Handy–Bessis bounds for the potential 1/r⁴ − 3/r³ + 5/r − 5r + r² (three dimensions, ℓ = 1)

A particle in three dimensions has H = p² + V(r), with V = 1/r⁴ − 3/r³ + 5/r − 5r + r² and ħ = 2m = 1. Its angular momentum is ℓ = 1. Bound the lowest level of this sector, E₀.

Bounds, including derived ones, are rounded outwards (lower ones down, upper ones up). Widths and widening factors come from the printed numbers.

The reduced radial function u obeys −u″ + Uu = Eu, with U = r⁻⁴ − 3r⁻³ + 2r⁻² + 5r⁻¹ − 5r + r², and vanishes at the origin faster than any power. The lowest state has no node, so μₜ = ∫rᵗu dr are the moments of a positive measure. For a test function h, (H − E)h = R with
  R = −h″ + (r² − 5r + 5r⁻¹ + 2r⁻² − 3r⁻³ + r⁻⁴ − E)h.
At E = E₀, ∫Ru dr = 0. Taking h = rᵗ for any integer t gives
  μₜ₊₂ − 5μₜ₊₁ − Eμₜ + 5μₜ₋₁ − (t + 1)(t − 2)μₜ₋₂ − 3μₜ₋₃ + μₜ₋₄ = 0
With μ₀ = 1, in terms of E, μ₁, μ₋₁, μ₂, μ₋₂ and μ₃,
  μ₋₄ = −15 + E + 5μ₁ + 3Eμ₁ − 11μ₋₁ + 14μ₂ + 7μ₋₂ − 3μ₃
  μ₋₅ = −40 + 3E + 14μ₁ + 9Eμ₁ − 33μ₋₁ + Eμ₋₁ + 42μ₂ + 16μ₋₂ − 9μ₃
  μ₋₃ = −5 + Eμ₁ − 2μ₋₁ + 5μ₂ + 3μ₋₂ − μ₃
  μ₋₆ = −156 + 13E + 62μ₁ + 34Eμ₁ − 128μ₋₁ + 3Eμ₋₁ + 157μ₂ + 61μ₋₂ + Eμ₋₂ − 34μ₃

Their Hankel matrix must be positive, also when weighted by r. Where that fails, some h has R > 0, which the integral above forbids at E₀. At E = −3.8,
  h = r³ − 13r² + 57r − 98.7 + 82r⁻¹ − 20r⁻² + 2r⁻³
  h″ = 6r − 26 + 164r⁻³ − 120r⁻⁴ + 24r⁻⁵
  R = r⁵ − 18r⁴ + 125.8r³ − 428.1r² + 723.1r − 523.06 + 74.1r⁻¹ − 57.4r⁻² + 260.7r⁻³ − 254.7r⁻⁴ + 122r⁻⁵ − 26r⁻⁶ + 2r⁻⁷
R is positive for r > 0, with minimum 0.11 at r ≈ 2.86. As h > 0 too, the local energy E + R/h exceeds E, and E₀ > −3.8 (Barta).
At E = −3.6,
  h = r⁴ − 12r³ + 48r² − 73.6r + 54 − 15r⁻¹ + 12r⁻² − 3r⁻³ + 0.3r⁻⁴
  h″ = 12r² − 72r + 96 − 30r⁻³ + 72r⁻⁴ − 36r⁻⁵ + 6r⁻⁶
  R = r⁶ − 17r⁵ + 111.6r⁴ − 351.8r³ + 524.8r² − 264.96r − 49.6 − 150.2r⁻¹ + 360.3r⁻² − 187.9r⁻³ + 37.08r⁻⁴ − 19.5r⁻⁵ + 15.6r⁻⁶ − 3.9r⁻⁷ + 0.3r⁻⁸
R is positive for r > 0, with minimum 0.14 at r ≈ 2.74. Also h > 0, so E₀ > −3.6.
The table has the best bounds found as more moments are used, each with an exactly checked h. Diagonalization guides the search for E. The interval's width is relative to the first excitation energy in this sector, E₁ − E₀ ≈ 2.28.

moments | matrix size | E₀ | width | seconds
r⁻⁴ to r² | 4 | ≥ −4.3 | — | 0.04
r⁻⁵ to r³ | 5 | ≥ −4.3 | — | 0.04
r⁻⁶ to r⁴ | 6 | ≥ −4.3 | — | 0.06
r⁻⁷ to r⁵ | 7 | [−3.8, 29.1] | 14 | 0.1
r⁻⁸ to r⁶ | 8 | [−3.47, 0.1] | 1.6 | 0.1
r⁻⁹ to r⁷ | 9 | [−3.47, −2.70] | 0.34 | 0.1
r⁻¹¹ to r⁹ | 11 | [−3.19, −2.85] | 0.15 | 0.2
r⁻¹³ to r¹¹ | 13 | [−3.18, −3.095] | 0.037 | 0.2
r⁻¹⁵ to r¹³ | 15 | [−3.125, −3.104] | 0.0092 | 0.3
r⁻¹⁷ to r¹⁵ | 17 | [−3.1191, −3.1148] | 0.0019 | 0.5
r⁻²¹ to r¹⁹ | 21 | [−3.116996, −3.11676] | 1.0×10⁻⁴ | 0.9

With moments from r⁻¹³ to r¹¹: leaving out the matrix weighted by r widens the interval to [−3.20, −3.04], by a factor of 1.9.

E₀ is concave in the coefficient of r⁻⁴ in V, with slope ⟨r⁻⁴⟩. The same method gives E₀ ≥ −3.12372 at 0.8 and E₀ ≥ −3.11059 at 1.2. The chords to E₀ ≤ −3.11676 at 1 put ⟨r⁻⁴⟩ in [0.0308, 0.0348], and diagonalization gives 0.0327.

Let E* be the lowest level for ℓ = 2. With test functions h,
  R = −h″ + (r² − 5r + 5r⁻¹ + 6r⁻² − 3r⁻³ + r⁻⁴ − E)h
  μₜ₊₂ − 5μₜ₊₁ − Eμₜ + 5μₜ₋₁ − (t + 2)(t − 3)μₜ₋₂ − 3μₜ₋₃ + μₜ₋₄ = 0
  μ₋₄ = −15 + E + 5μ₁ + 3Eμ₁ − 23μ₋₁ + 14μ₂ + 3μ₋₂ − 3μ₃
  μ₋₅ = −20 + 3E + 14μ₁ + 5Eμ₁ − 45μ₋₁ + Eμ₋₁ + 22μ₂ − 8μ₋₂ − 5μ₃
  μ₋₃ = −5 + Eμ₁ − 6μ₋₁ + 5μ₂ + 3μ₋₂ − μ₃
At E = −3.4,
  h = r³ − 15r² + 72r − 119.4 + 80r⁻¹ + 4r⁻³
  h″ = 6r − 30 + 160r⁻³ + 48r⁻⁵
  R = r⁵ − 20r⁴ + 150.4r³ − 525.4r² + 846.8r − 508.96 + 157r⁻¹ − 567.4r⁻² + 763.8r⁻³ − 339.4r⁻⁴ + 56r⁻⁵ − 12r⁻⁶ + 4r⁻⁷
R is positive for r > 0, with minimum 0.20 at r ≈ 2.95. Also h > 0, so E* > −3.4.
Moments from r⁻²¹ to r¹⁹ put E* in [−2.57646, −2.57618], and E* − E₀ in [0.540300, 0.540816].